Temple's bound by hand for the lowest S level of charges −1, −1, +2 with masses 2, 1, 18

Particles 1, 2 and 3 have charges −1, −1, +2 and masses 2, 1, 18, and move in continuous space. With ħ = 1,
H = p₁²/4 + p₂²/2 + p₃²/36 − 2/r₁ − 2/r₂ + 1/r₁₂,
where r₁ and r₂ are measured from particle 3 and p₃ = −p₁ − p₂.
The S sector has L = 0 and even parity. Its continuum starts at E∞ = −3.6, the 1s energy of the pair (1, 3), whose reduced mass is 1.8. Enclose its lowest level E₁ with a single exponential, relative to the binding energy B = E∞ − E₁.

Bounds are rounded outwards (lower ones down, upper ones up). Gaps and the final percentages come from the printed numbers.

Removing the recoil. Particle 3's kinetic energy and a share of particle 1's attraction form a hydrogenic problem, so p₃²/36 − 0.2/r₁ ≥ −18 × 0.2²/2. That leaves an atom with a fixed centre:
H ≥ H′ = p₁²/4 + p₂²/2 − 1.8/r₁ − 2/r₂ + 1/r₁₂ − 0.36

The next level. Removing the positive term 1/r₁₂ lowers the first levels to −5.6 (1s1s), −4.1 (1s2s) and −3.82222… (1s3s). On 1s1s and 1s2s, r₁₂ has the matrix D ≈ [0.87831, −0.25585; −0.25585, 3.0356], and by Cauchy–Schwarz 1/r₁₂ is at least the operator that is D⁻¹ on them and 0 elsewhere (Bazley's projection). Adding D⁻¹ to their energies gives [−4.43279, 0.09838; 0.09838, −3.76228], with eigenvalues −4.4469 and −3.7481. 1s3s and the higher states stay put, so, rounding down, E₂ ≥ −3.823. With no level in between, (H − E₁)(H + 3.823) ≥ 0, which is Temple's E₁ ≥ ⟨H⟩ − σ²/(−3.823 − ⟨H⟩) for a state with ⟨H⟩ < −3.823 and variance σ².

An uncorrelated function. Take φ = exp(−3.6r₁ − 0.5r₂), with θᵢ the angle at particle i:
Hφ/φ = −2687/720 − 53/(36r₂) + 1/r₁₂ − 0.1 cos θ₃.
Here ⟨1/r₂⟩ = 0.5, ⟨1/r₁₂⟩ = 33498/68921 and ⟨cos θ₃⟩ = 0, so ⟨H⟩ ≈ −3.7319 − 0.7361 + 0.4860 = −3.982. Also ⟨1/r₁₂²⟩ ≈ 0.44915, ⟨1/r₂²⟩ = 0.5, ⟨1/(r₂r₁₂)⟩ = 693/1681, ⟨cos² θ₃⟩ = 1/3 and ⟨cos θ₃/r₁₂⟩ = 3240/68921. The covariances of 1/r₂, 1/r₁₂ and cos θ₃ are
[0.25000, 0.16924, 0; 0.16924, 0.21292, 0.047010; 0, 0.047010, 0.33333].
Weighted by the coefficients in Hφ/φ, the diagonal gives 0.5419 + 0.2129 + 0.0033 and the cross terms −0.5077, so σ² ≈ 0.2504. Subtracting 0.2504/0.159 gives −5.557 ≤ E₁ ≤ −3.982.

A correlated function. Take φ = exp(−3.6r₁ − 1.7r₂ + 0.35r₁₂):
Hφ/φ ≈ −5.2172 − 37/(180r₂) + 0.475/r₁₂ + 0.63 cos θ₁ + 0.595 cos θ₂ − 0.34 cos θ₃.
Here ⟨1/r₂⟩ ≈ 1.396, ⟨1/r₁₂⟩ ≈ 1.128, ⟨cos θ₁⟩ ≈ 0.4105, ⟨cos θ₂⟩ ≈ 0.8692 and ⟨cos θ₃⟩ ≈ −0.08451, so ⟨H⟩ ≈ −5.2172 − 0.2870 + 0.5358 + 0.2586 + 0.5172 + 0.0287 = −4.1639, which rounds up to −4.163. The covariances of 1/r₂, 1/r₁₂, cos θ₁, cos θ₂ and cos θ₃ are
[2.07, 0.679, 0.189, −0.174, 0.0170; 0.679, 0.922, −0.0485, −0.103, 0.189; 0.189, −0.0485, 0.277, −0.0285, −0.246; −0.174, −0.103, −0.0285, 0.0624, −0.0485; 0.0170, 0.189, −0.246, −0.0485, 0.325].
Weighted by the coefficients in Hφ/φ, the diagonal gives 0.087 + 0.208 + 0.110 + 0.022 + 0.038 and the cross terms −0.181, so σ² ≈ 0.284. Subtracting 0.284/0.34 gives −4.999 ≤ E₁ ≤ −4.163.

For scale, a separate calculation with 126 Hylleraas terms gives −4.20282 ≤ E₁ ≤ −4.20270, whose upper end gives B ≈ 0.603. These are several choices of exp(−αr₁ − βr₂ + γr₁₂), some tuned on a coarse grid:
choice | α, β, γ | E₁ ≤ | σ² | E₁ ≥ | gap/B
hydrogenic | 3.6, 36/19, 0 | −3.972 | 1.55 | −14.4 | 17
tuned for ⟨H⟩ at γ = 0 | 3.5, 1.2, 0 | −4.1737 | 0.749 | −6.31 | 3.5
tuned for Temple at γ = 0 | 3.6, 0.5, 0 | −3.982 | 0.2504 | −5.557 | 2.6
tuned for ⟨H⟩ | 3.5, 1.4, 0.15 | −4.1834 | 0.455 | −5.446 | 2.1
tuned for Temple | 3.6, 1.7, 0.35 | −4.163 | 0.284 | −4.999 | 1.4
exact cusps | 3.6, 36/19, 2/3 | −4.094 | 0.689 | −6.64 | 4.2

One more term, ψ = (1 + t f) exp(−3.6r₁ − 1.7r₂ + 0.35r₁₂), with t chosen for the lower bound:
f | t | E₁ ≤ | σ² | E₁ ≥ | gap/B
r₁₂² | −0.042 | −4.1539 | 0.2389 | −4.876 | 1.2
r₁r₂ cos θ₃ | 0.21 | −4.183 | 0.1506 | −4.602 | 0.69
(r₁ − r₂)² | 0.024 | −4.169 | 0.273 | −4.959 | 1.3
r₂² | 0.13 | −4.170 | 0.2446 | −4.875 | 1.2
The table leaves out f = r₁₂, r₁r₂, r₁, r₂ and (r₁₂ − r₂), each of which removes under 3% of the lower bound's error. For f = r₁r₂ cos θ₃, in Lehmann's form, E₁ ≥ −3.823 + ‖(H + 3.823)ψ‖²/⟨ψ|H + 3.823|ψ⟩ ≈ −3.823 − (0.4006 − 1.177t + 2.774t²)/(0.3409 + 0.1766t − 0.5363t²), which at t = 0.21 is at least −4.602.

Measured from −4.20270, that function's upper bound is 3.3% of B higher and its lower bound 66% lower, against 230% without repulsion. Bazley's small matrix itself gives E₁ ≥ −4.447, which is 41% lower, and so beats every Temple bound from these one- and two-term functions.